Three charges: a lower bound from the local energy, built term by term

Particles 1, 2 and 3 move with masses 1, 1 and 0.2 and charges −1, −1 and 2, and their centre of mass is at rest. The distances of 1 and 2 from 3 are a and b, and from each other u. Throughout, ∇² stands for Σ∇ᵢ²/mᵢ and ∇f·∇g for Σ∇ᵢf·∇ᵢg/mᵢ, summed over the moving particles. E is the ground-state energy. In units with ħ = 1, in which the Coulomb energy of unit charges at unit distance is 1,
  H = −∇²/2 + V, with V = −2/a − 2/b + 1/u.
A large variational calculation gives E ≈ −0.529521 (computed), and the continuum starts at −1/3. The task is to prove a lower bound without a basis set.

Use Hylleraas's coordinates s = a + b, t = a − b and u. Let p = ab, and let c = (a² + b² − u²)/(2ab) be the cosine of the angle at 3. So V = 1/u − 2s/p, and the configurations are |t| ≤ u ≤ s. The lowest state is unique and has no nodes, so it is a function of s, t and u that is even in t. With Δ = ∇²,
  |∇s|² = 12 + 10c, |∇t|² = 12 − 10c, |∇u|² = 2, ∇s·∇t = 0, ∇s·∇u = s(1 − c)/u, ∇t·∇u = t(1 + c)/u, Δs = 12s/p, Δt = −12t/p, Δu = 4/u.

The local energy of φ = exp(−S) is
  W = Hφ/φ = V + ΔS/2 − |∇S|²/2.
For any state ψ of this form, integration by parts gives ⟨ψ|H − W|ψ⟩ = ∫|∇ψ − ψ∇φ/φ|²/2 ≥ 0, so E ≥ inf W (Barta's inequality). Here S must be finite inside the region. It may have cusps, but no kink across a surface, which would add a delta function to W. W is concave in the coefficients of S, so optimizing them is a convex problem with one constraint for each configuration, and only a few constraints are active. Adding a multiple of f to S changes W at the rate Δf/2 − ∇S·∇f. It can raise the best bound by at most its coefficient times the sum of these rates, weighted by the active constraints' Lagrange multipliers. Limits are for ε → 0⁺. Where W diverges, the constraint is that its leading coefficient is not negative, and the rates are those of that coefficient. The rates use the printed coefficients. Multipliers and optimized values are only computed. The multipliers add up to 1, apart from those where W diverges, and negligible ones are left out. “Proved” means that W ≥ the bound, with its denominators cleared, was verified rigorously for all configurations by Bernstein subdivision. Proved bounds are rounded down, and the gaps and their percentages come from the bounds and E as printed.

Start with S = αs + βu, for which
  W = (2β + 1)/u − 6α² − β² − αβs(1 − c)/u + 2(3α − 1)s/p − 5α²c.
With β = 0 and α = 0.334, E ≥ −1.23 is proved, which leaves a gap of 0.70 to the computed E.
At the optimum, the active constraints are:
  (1) s = 2/ε, t = 1/ε, u = 1/ε (both far away, in line on the same side of 3): W → −11α² − β², multiplier 1
  (2) s = 5 + ε, t = 5, u = 5 (particle 2 at 3, in line on the same side of 3): εW → 12α − 4, multiplier 0.61

Each new term comes from a scan of simple ones, with constants sized from the variational wave function. Every candidate in turn is added, with all the coefficients roughly optimized, and one is picked by how much of the gap it closes, with a penalty for a long Δf. The other candidates shown are sampled afterwards, favouring those that gain, but leaving out any that beat it or nearly tie. Pairs of the candidates shown are tried too, though some may be skipped. A pair is kept only if it looks clearly better than those tried that include the term picked and have no tiny coefficient. The search also tries dropping a term that it added earlier, or changing any constant in it. These tries are reported only when they are adopted.

Round 1. About 80 candidates are tried for a term γf, including these:
  f = t²/u, Δf = −4t²(1 + c)/u³ + 4(6 − 5c)/u − 24t²/(up).
  f = s², Δf = 24 + 24s²/p + 20c. It makes ε²W → −44γ² at s = 1/ε + 5, t = 0, u = 5, so γ = 0.
  f = t²/s, Δf = 4(6 − 5c)/s + 4t²(6 + 5c)/s³ − 36t²/(sp).
  f = ln(5 + a) + ln(5 + b), Δf = 12/(a(5 + a)) − 6/(5 + a)² + 12/(b(5 + b)) − 6/(5 + b)².
  f = u³/(30 + s)², Δf = 24u/(30 + s)² + 12su(c − 1)/(30 + s)³ − 24su³/(p(30 + s)³) + 12u³(6 + 5c)/(30 + s)⁴.
  f = t²/(30 + s²), Δf = 4(6 − 5c)/(30 + s²) − 24t²/(p(30 + s²)) − 4t²(6 + 5c)/(30 + s²)² − 24s²t²/(p(30 + s²)²) + 16s²t²(6 + 5c)/(30 + s²)³.
With all the coefficients optimized again:
  f | rates at (1), (2) | weighted sum | best γ | bound
  t²/u | 0, −24 | −15 | −0.019 | −0.99
  t²/s | 1.8, −36 | −20 | −0.014 | −1.04
  ln(5 + a) + ln(5 + b) | 0, 2.4 | 1.5 | 2.6 | −0.81
  u³/(30 + s)² | 1.8, −0.070 | 1.8 | no gain (meaning under about 1% of what is left to gain)
  t²/(30 + s²) | 0, −3.2 | −2.0 | no gain
Keep ln(5 + a) + ln(5 + b), so that S = αs + βu + γ(ln(5 + a) + ln(5 + b)).
With γ = 2.6, β = 0.3 and α = −0.06, E ≥ −0.81 is proved, which leaves a gap of 0.28.
At the optimum, the active constraint is:
  (1) s = 6.69, t = 3.91, u = 4.14 (29° apart as seen from 3): multiplier 1

Round 2. About 80 candidates are tried for a term δf, including these:
  f = t²/(20 + u)², Δf = 4(6 − 5c)/(20 + u)² − 24t²/(p(20 + u)²) − 8t²(2 + c)/(u(20 + u)³) + 12t²/(20 + u)⁴.
  f = su²/(30 + s² + t²).
  f = u/(3 + s), Δf = 4/(u(3 + s)) + 2s(c − 1)/(u(3 + s)²) − 12su/(p(3 + s)²) + 4u(6 + 5c)/(3 + s)³.
  f = t²/u.
With all the coefficients optimized again:
  f | rate at (1) | best δ | bound
  t²/(20 + u)² | −0.043 | −3.6 | −0.689
  su²/(30 + s² + t²) | 0.10 | 0.097 | −0.797
  u/(3 + s) | 0.098 | 1.5 | −0.699
  t²/u | −6.1 | −0.035 | −0.654
Keep t²/u, so that S = αs + βu + γ(ln(5 + a) + ln(5 + b)) + δt²/u.
With δ = −0.035, γ = 0.6, β = 0.2 and α = 0.19, E ≥ −0.66 is proved, which leaves a gap of 0.13.
At the optimum, the active constraints are:
  (1) s = 4.73, t = 0, u = 2.94 (77° apart as seen from 3): multiplier 0.6
  (2) s = 15, t = 11, u = 11 (in line on the same side of 3): multiplier 0.4
  (3) s = ε, t = 0, u = ε (both at 3, in line on opposite sides of 3): εW → 24α + 2β + 4.8γ + 22δ − 7, multiplier 0.01
Constraint (1) lies on t = 0, where
  W = −10δ(s² − 2u²)/(s²u) + 8(3α − 1)/s + (2β + 12δ + 1)/u + 24γ/(s(5 + 0.5s)) − 6γ/(5 + 0.5s)² − 11(s² − u²)(α + γ/(5 + 0.5s))²/s² − (αu/s + β + γu/(s(5 + 0.5s)))².

Round 3. About 80 candidates are tried for a term ηf, including these:
  f = t²/(20 + s + u), Δf = 4(6 − 5c)/(20 + s + u) − 24t²/(p(20 + s + u)) − 4t²(2 + c)/(u(20 + s + u)²) − 12st²/(p(20 + s + u)²) + 4st²(1 − c)/(u(20 + s + u)³) + 4t²(7 + 5c)/(20 + s + u)³.
  f = u²/(3 + s), Δf = 12/(3 + s) + 4s(c − 1)/(3 + s)² − 12su²/(p(3 + s)²) + 4u²(6 + 5c)/(3 + s)³.
  f = t⁴/(10 + s)³, Δf = 24t²(6 − 5c)/(10 + s)³ − 48t⁴/(p(10 + s)³) − 36st⁴/(p(10 + s)⁴) + 24t⁴(6 + 5c)/(10 + s)⁵.
  f = st²/(300 + s² + t²), Δf = 4s(6 − 5c)/(300 + s² + t²) − 12st²/(p(300 + s² + t²)) + 8st²(5c − 24)/(300 + s² + t²)² − 24s³t²/(p(300 + s² + t²)²) + 24st⁴/(p(300 + s² + t²)²) + 16s³t²(6 + 5c)/(300 + s² + t²)³ + 16st⁴(6 − 5c)/(300 + s² + t²)³.
  f = su²/(30 + s² + t²).
With all the coefficients optimized again:
  f | rates at (1), (2), (3) | weighted sum | best η | bound
  t²/(20 + s + u) | 0.35, −1.2, 0 | −0.27 | −0.12 | −0.633
  u²/(3 + s) | 0.22, 1.2, 0 | 0.61 | 0.050 | −0.624
  t⁴/(10 + s)³ | 0, −0.44, 0 | −0.18 | −0.013 | −0.652
  st²/(300 + s² + t²) | 0.14, −1.4, 0 | −0.48 | −0.17 | −0.626
  su²/(30 + s² + t²) | −0.23, 0.65, 0 | 0.12 | 0.081 | −0.649
Keep u²/(3 + s), so that S = αs + βu + γ(ln(5 + a) + ln(5 + b)) + δt²/u + ηu²/(3 + s).
With η = 0.05, δ = −0.036, γ = 0.5, β = 0.12 and α = 0.215, E ≥ −0.626 is proved, which leaves a gap of 0.096.
At the optimum, the active constraints are:
  (1) s = 5.99, t = 0, u = 3.33 (68° apart as seen from 3): multiplier 0.8
  (2) s = 13.8, t = 9, u = 9 (in line on the same side of 3): multiplier 0.14
  (3) s = 1/ε + 1, t = 1/ε, u = 1/ε (particle 1 far away, in line on the same side of 3): multiplier 0.06
  (4) s = ε, t = 0, u = ε (both at 3, in line on opposite sides of 3): εW → 24α + 2β + 4.8γ + 22δ − 7, multiplier 0.0083
Constraint (3) lies on s = 1/ε + ℓ, t = 1/ε, u = 1/ε for some ℓ, where
  W → 4(3α − 6δ − 3η − 1)/ℓ + 12γ/(ℓ(5 + 0.5ℓ)) − 3γ/(5 + 0.5ℓ)² − (β + δ + 2η − 0.5γ/(5 + 0.5ℓ))² − 11(α − η + 0.5γ/(5 + 0.5ℓ))².

Round 4. About 80 candidates are tried for a term ζf, including these:
  f = u²/(10 + s), Δf = 12/(10 + s) + 4s(c − 1)/(10 + s)² − 12su²/(p(10 + s)²) + 4u²(6 + 5c)/(10 + s)³.
  f = u/(3 + s).
  f = t²/(20 + s + u).
  f = u²/(30 + s), Δf = 12/(30 + s) + 4s(c − 1)/(30 + s)² − 12su²/(p(30 + s)²) + 4u²(6 + 5c)/(30 + s)³.
  f = u/(10 + s)², Δf = 4/(u(10 + s)²) + 4s(c − 1)/(u(10 + s)³) − 24su/(p(10 + s)³) + 12u(6 + 5c)/(10 + s)⁴.
With all the coefficients optimized again:
  f | rates at (1), (2), (3), (4) | weighted sum | best ζ | bound
  u²/(10 + s) | 0.15, 0.56, −7.9, 0 | −0.28 | −0.11 | −0.604
  u/(3 + s) | 0.076, 0.12, 0, 0.67 | 0.083 | 0.42 | −0.605
  t²/(20 + s + u) | 0.28, −0.77, −14, 0 | −0.72 | −0.11 | −0.584
  u²/(30 + s) | 0.055, 0.16, −7.9, 0 | −0.41 | −0.057 | −0.612
  u/(10 + s)² | 0.0025, 0.0051, 0, 0.02 | 0.0029 | 13 | −0.600
Keep t²/(20 + s + u), so that S = αs + βu + γ(ln(5 + a) + ln(5 + b)) + δt²/u + ηu²/(3 + s) + ζt²/(20 + s + u).
With ζ = −0.1, η = 0.1, δ = −0.02, γ = 0.4, β = 0.06 and α = 0.226, E ≥ −0.586 is proved, which leaves a gap of 0.056.
At the optimum, the active constraints are:
  (1) s = 9.7, t = 3.8, u = 4.9 (41° apart as seen from 3): multiplier 0.7
  (2) s = 5, t = 3.2, u = 5 (in line on opposite sides of 3): multiplier 0.14
  (3) s = 4.8, t = 0.1, u = 3.1 (80° apart as seen from 3): multiplier 0.12
  (4) s = 3, t = 0, u = 3 (in line on opposite sides of 3): multiplier 0.04
Constraint (4) lies on s = u, t = 0, where
  W = (24α + 2β + 22δ − 7)/u + 22ζ/(20 + 2u) + 6η/(3 + u) − 28ηu/(3 + u)² + 2ηu²/(3 + u)³ + 24γ/(u(5 + 0.5u)) − 6γ/(5 + 0.5u)² − (α + β + 2ηu/(3 + u) − ηu²/(3 + u)² + γ/(5 + 0.5u))².

Round 5. About 80 candidates are tried for a term κf, including these:
  f = t²/(10 + t²), Δf = 4(6 − 5c)/(10 + t²) − 24t²/(p(10 + t²)) + 20t²(5c − 6)/(10 + t²)² + 24t⁴/(p(10 + t²)²) + 16t⁴(6 − 5c)/(10 + t²)³.
  f = u³/(30 + s)².
  f = ln(3 + s), Δf = 12s/(p(3 + s)) − 2(6 + 5c)/(3 + s)².
  f = t²/(30 + t²), Δf = 4(6 − 5c)/(30 + t²) − 24t²/(p(30 + t²)) + 20t²(5c − 6)/(30 + t²)² + 24t⁴/(p(30 + t²)²) + 16t⁴(6 − 5c)/(30 + t²)³.
  f = u³/s², Δf = 12u(1 + c)/s² + 12u³(6 + 5c)/s⁴ − 24u³/(s²p).
  f = u³/(3 + s)², Δf = 24u/(3 + s)² + 12su(c − 1)/(3 + s)³ − 24su³/(p(3 + s)³) + 12u³(6 + 5c)/(3 + s)⁴.
With all the coefficients optimized again:
  f | rates at (1), (2), (3), (4) | weighted sum | best κ | bound
  t²/(10 + t²) | −0.24, −1.2, 1.0, 2.2 | −0.13 | no gain
  u³/(30 + s)² | 0.032, −0.053, 0.013, −0.0015 | 0.016 | no gain
  ln(3 + s) | −0.23, 0.89, 0.043, 1.2 | 0.017 | 0.054 | −0.584
  t²/(30 + t²) | −0.14, −0.47, 0.34, 0.73 | −0.094 | −0.011 | −0.584
  u³/s² | 1.6, −16, 1.8, −15 | −1.5 | −0.0034 | −0.582
  u³/(3 + s)² | 0.69, −4.0, 0.34, −1.8 | −0.11 | −0.14 | −0.574
Keep u³/(3 + s)², so that S = αs + βu + γ(ln(5 + a) + ln(5 + b)) + δt²/u + ηu²/(3 + s) + ζt²/(20 + s + u) + κu³/(3 + s)².
With κ = −0.14, ζ = −0.07, η = 0.34, δ = −0.022, γ = 0.6, β = −0.09 and α = 0.226, E ≥ −0.575 is proved, which leaves a gap of 0.045.
At the optimum, the active constraints are:
  (1) s = 9, t = 2.7, u = 4.2 (44° apart as seen from 3): multiplier 0.57
  (2) s = 5.69, t = 3.08, u = 4.9 (106° apart as seen from 3): multiplier 0.4
  (3) s = 1/ε² + 1/ε, t = 1/ε, u = 1/ε (both far away, in line on the same side of 3): W → −11α² − β² − 2βδ − δ², multiplier 0.03

Round 6. About 70 candidates are tried for a term νf, including these:
  f = t²/(10 + s)², Δf = 4(6 − 5c)/(10 + s)² − 24t²/(p(10 + s)²) − 24st²/(p(10 + s)³) + 12t²(6 + 5c)/(10 + s)⁴.
  f = u²/s, Δf = 4(2 + c)/s + 4u²(6 + 5c)/s³ − 12u²/(sp).
  f = u²/(5 + u), Δf = 12/(5 + u) − 12u/(5 + u)² + 4u²/(5 + u)³.
  f = t⁴/(3 + s)⁴, Δf = 24t²(6 − 5c)/(3 + s)⁴ − 48t⁴/(p(3 + s)⁴) − 48st⁴/(p(3 + s)⁵) + 40t⁴(6 + 5c)/(3 + s)⁶.
With all the coefficients optimized again:
  f | rates at (1), (2), (3) | weighted sum | best ν | bound
  t²/(10 + s)² | 0.00971, −0.0143, 0 | −0.00019 | no gain
  u²/s | 1.24, −1.87, 0 | −0.041 | no gain
  u²/(5 + u) | 0.18, −0.15, 0.22 | 0.049 | 0.40 | −0.555
  t⁴/(3 + s)⁴ | 0.013, 0.091, 0 | 0.044 | 0.10 | −0.571
Keep u²/(5 + u), so that S = αs + βu + γ(ln(5 + a) + ln(5 + b)) + δt²/u + ηu²/(3 + s) + ζt²/(20 + s + u) + κu³/(3 + s)² + νu²/(5 + u).
With ν = 0.4, κ = −0.14, ζ = −0.11, η = 0.33, δ = −0.019, γ = 0.6, β = −0.4 and α = 0.2225, E ≥ −0.557 is proved, which leaves a gap of 0.027.
At the optimum, the active constraints are:
  (1) s = 7.96, t = 4.58, u = 6.66 (96° apart as seen from 3): multiplier 0.518
  (2) s = 9.7, t = 3, u = 4 (33° apart as seen from 3): multiplier 0.46
  (3) s = 1/ε + 14, t = 1/ε, u = 1/ε + 14 (particle 1 far away, in line on opposite sides of 3): multiplier 0.02
  (4) s = 1/ε² + 1/ε, t = 0, u = 1/ε (both far away, in the same direction from 3): W → −11α² − β² − 2βν − ν², multiplier 0.002
  (5) s = ε, t = 0, u = ε (both at 3, in line on opposite sides of 3): εW → 24α + 2β + 4.8γ + 22δ − 7, multiplier 0.014
Constraint (3) lies on s = 1/ε + ℓ, t = 1/ε, u = 1/ε + ℓ for some ℓ, where
  W → (12α − 24δ − 15ζ − 12η − 24κ − 4)/ℓ + 12γ/(ℓ(5 + 0.5ℓ)) − 3γ/(5 + 0.5ℓ)² − (α + β − δ − 0.5ζ + η + κ + ν + 0.5γ/(5 + 0.5ℓ))² − 11(2δ + ζ − 0.5γ/(5 + 0.5ℓ))².

Round 7. About 70 candidates are tried for a term τf, including these:
  f = u², Δf = 12. It makes ε²W → −4τ² at s = 1/ε, t = 0, u = 1/ε, so τ = 0.
  f = st²/(100 + s² + t²), Δf = 4s(6 − 5c)/(100 + s² + t²) − 12st²/(p(100 + s² + t²)) + 8st²(5c − 24)/(100 + s² + t²)² − 24s³t²/(p(100 + s² + t²)²) + 24st⁴/(p(100 + s² + t²)²) + 16s³t²(6 + 5c)/(100 + s² + t²)³ + 16st⁴(6 − 5c)/(100 + s² + t²)³.
  f = ln(3 + s).
  f = u/(10 + s)².
  f = t²/(30 + t²).
  f = t⁴/(3 + s)⁴.
  f = u²/(20 + u), Δf = 12/(20 + u) − 12u/(20 + u)² + 4u²/(20 + u)³.
With all the coefficients optimized again:
  f | rates at (1), (2), (3), (4), (5) | weighted sum | best τ | bound
  st²/(100 + s² + t²) | −0.37, −0.12, 1.5, 0, 0 | −0.22 | −0.070 | −0.5419
  ln(3 + s) | 0.11, −0.27, 0, 0, 8 | 0.045 | 0.046 | −0.5540
  u/(10 + s)² | −0.0032, 0.0052, 0, 0, 0.02 | 0.0010 | 4.7 | −0.5514
  t²/(30 + t²) | −0.28, −0.079, 0, 0.067, 0 | −0.18 | −0.027 | −0.5521
  t⁴/(3 + s)⁴ | 0.076, 0.011, 0, 0, 0 | 0.044 | 0.13 | −0.5505
  u²/(20 + u) | −0.104, 0.170, −1.02, 0, 0 | 0.0039 | no gain
Keep st²/(100 + s² + t²), so that S = αs + βu + γ(ln(5 + a) + ln(5 + b)) + δt²/u + ηu²/(3 + s) + ζt²/(20 + s + u) + κu³/(3 + s)² + νu²/(5 + u) + τst²/(100 + s² + t²).
With τ = −0.07, ν = 0.55, κ = −0.13, ζ = −0.045, η = 0.31, δ = −0.012, γ = 0.62, β = −0.4819 and α = 0.219, E ≥ −0.5426 is proved, which leaves a gap of 0.013.

In all, S = 0.219s − 0.4819u + 0.62(ln(5 + a) + ln(5 + b)) − 0.012t²/u + 0.31u²/(3 + s) − 0.045t²/(20 + s + u) − 0.13u³/(3 + s)² + 0.55u²/(5 + u) − 0.07st²/(100 + s² + t²)
gives E ≥ −0.5426. The gap is 1.9% of the first one, and 6.7% of the binding energy. Optimized, all the terms give −0.5419, and leaving out one that was added earlier would give:
  without ln(5 + a) + ln(5 + b): −0.83
  without t²/u: −0.559
  without u²/(3 + s): −0.591
  without t²/(20 + s + u): −0.550
  without u³/(3 + s)²: −0.571
  without u²/(5 + u): −0.571